One biased qubit and two modes with transverse and anisotropic coupling

With Pauli matrices X, Y, Z and untruncated oscillators a and b, in units of a's quantum,
H = 0.25X + 0.5Z + a†a + 0.5b†b + 0.4X(a + a†) + [(0.8X − 0.4iY)b† + h.c.].
Bound the ground energy E from below, by sums of squares and by constraints on the ground state's moments.

Bounds are rounded outwards (lower ones down, upper ones up). Gaps and percentages come from the printed numbers, unless stated otherwise.

H is real. A Ritz state with up to 16 quanta gives E ≤ −1.74537635, which is S ≈ 1.19 below the uncoupled level at −0.559. Dropping the squares A†A with A = 0.4X + a and 0.5A†A with A = 1.6X − 0.8iY + b leaves −1.76 + 0.25X − 0.78Z, so E ≥ −2.5791, a gap of 0.70 S.

Any other squares A†A may be dropped too, if what remains acts on the qubit alone. Letting A combine a, a†, b, b† and qubit operators of the same symmetry gives −1.9288, closing 78% of that gap. Further terms in A, the best pair first, with the runners-up in brackets:
Zb and Zb†: −1.7715, 97% closed (in their place, the pair with Za would reach about −1.8787 and that with Xb −1.9166).
iYb and iYb†: −1.7477, 99.7% closed (in their place, the pair with Xb would reach about −1.7486 and that with Xa −1.7696).

Pruned and rounded, such a certificate is H = R + Σ Qᵢⱼvᵢ†vⱼ, with Q positive semidefinite and given by its lower triangle:
v = (X, iY, Z, a, b, b†, Zb, Zb†),
Q = [0.821; −0.223, 0.802; −0.002, 0.125, 0.118; 0.4, 0, 0, 1; 0.361, −0.166, −0.058, 0, 0.227; 0.036, 0.097, 0.058, 0, −0.007, 0.035; −0.103, 0.32, −0.042, 0, −0.027, 0, 0.216; 0.034, 0.083, 0.042, 0, 0, 0.027, 0.007, 0.022].
Expanding reproduces H's terms with oscillators, here up to adjoints:
Xa: 0.4
Xb: 0.361 + 0.036 + 0.32 + 0.083 = 0.8
iYb: 0.103 + 0.034 + 0.166 + 0.097 = 0.4
a†a: 1
b†b: 0.227 + 0.035 + 0.216 + 0.022 = 0.5
b: −0.042 + 0.042 = 0
Zb: −0.058 + 0.058 = 0
b²: −0.007 + 0.007 = 0
Zb†b: −2·0.027 + 2·0.027 = 0
What remains is R = −1.798, so E ≥ −1.798. This short version closes 94% of the first gap.

Allowing every A that is linear in the oscillators is the same as minimizing ⟨H⟩ over moments of degree 2 with all ⟨A†A⟩ ≥ 0, and gives −1.745403. An eigenstate also has ⟨[H, O]⟩ = 0, which that optimum violates. Of the most violated cases, these four gain most, with shares from unrounded bounds:
[H, Za] = −0.4iY − 0.5iYa − Za − 0.8i(Ya² + Ya†a) − 0.8(Xab − Xb†a) − 1.6i(Yab + Yb†a) has the mean −0.020. Imposed alone, it closes 9.3% of what is left.
[H, iYa] = −0.4Z + Xa − iYa − 0.5Za − 0.8(Za² + Za†a) − 1.6(Zab + Zb†a) has the mean −0.024. Imposed alone, it closes 6.8% of what is left.
[H, Xa] = −0.4 − Xa + iYa + 0.8(Zab − Zb†a) has the mean 0.0092. Imposed alone, it closes 5.0% of what is left.
[H, Xb] = −0.8 − 0.4Z − 0.5Xb + iYb + 0.8(Zb² − Zb†b) has the mean 0.029. Imposed alone, it closes under 1% of what is left.
A ground state has ⟨O†[H, O]⟩ ≥ 0 as well, since O cannot lower its energy. The cases that limit the fourth moments are
O = a²: ⟨0.8Xa†²a + 2a†²a²⟩ ≤ 0.
O = ab: ⟨0.8Xa†b†a − 0.4iYa†b†a + 0.4Xa†b†b + 1.5a†b†ab⟩ ≤ 0.
O = b²: ⟨1.6Xb†²b − 0.8iYb†²b + b†²b²⟩ ≤ 0.

In the table O runs over the products whose commutator fits the degree, and ⟨Oᵢ†[H, Oⱼ]⟩ is a positive matrix.
constraints | moments | lower bound | gap/S | time
degree 2: squares | 32 | −1.745403 | 2.2e-5 | 20 ms
and [H, O] | 32 | −1.745390 | 1.1e-5 | 20 ms
and O†[H, O] | 32 | −1.745390 | 1.1e-5 | 30 ms
degree 4: squares alone | 145 | −1.745403 | 2.2e-5 | 70 ms
and O†[H, O] for O = a², ab, b² | 145 | −1.7453800 | 3.1e-6 | 70 ms
and [H, O] | 145 | −1.7453782 | 1.6e-6 | 80 ms
and O†[H, O] | 145 | −1.74537638 | 2.5e-8 | 0.2 s
Squares of degree 4 alone gain nothing, as their quartic terms cannot cancel. The solver's residuals are bounded with the ground state's ‖aᵏψ‖ ≤ 0.4ᵏ and ‖bᵏψ‖ ≤ 2.4ᵏ, which follow from taking those powers for O. Maximizing ⟨H⟩ under the last row's constraints gives E ≤ −1.716 with no trial state.

With ⟨H⟩ held below the Ritz bound, the sixth row encloses these moments of the equal mixture of ground states:
moment | first row's optimum (uncertified) | proved
⟨X⟩ | −0.981 | [−0.9834, −0.9831]
⟨Z⟩ | −0.135 | [−0.1347, −0.1345]
⟨Xa⟩ | −0.389 | [−0.3888, −0.3887]
⟨Xb⟩ | −1.544 | [−1.5446, −1.5444]
⟨iYb⟩ | −0.058 | [−0.0581, −0.0579]
⟨a²⟩ | 0.156 | [0.1554, 0.1555]
⟨a†a⟩ | 0.155 | [0.1548, 0.1549]
⟨b†b⟩ | 2.481 | [2.4827, 2.4832]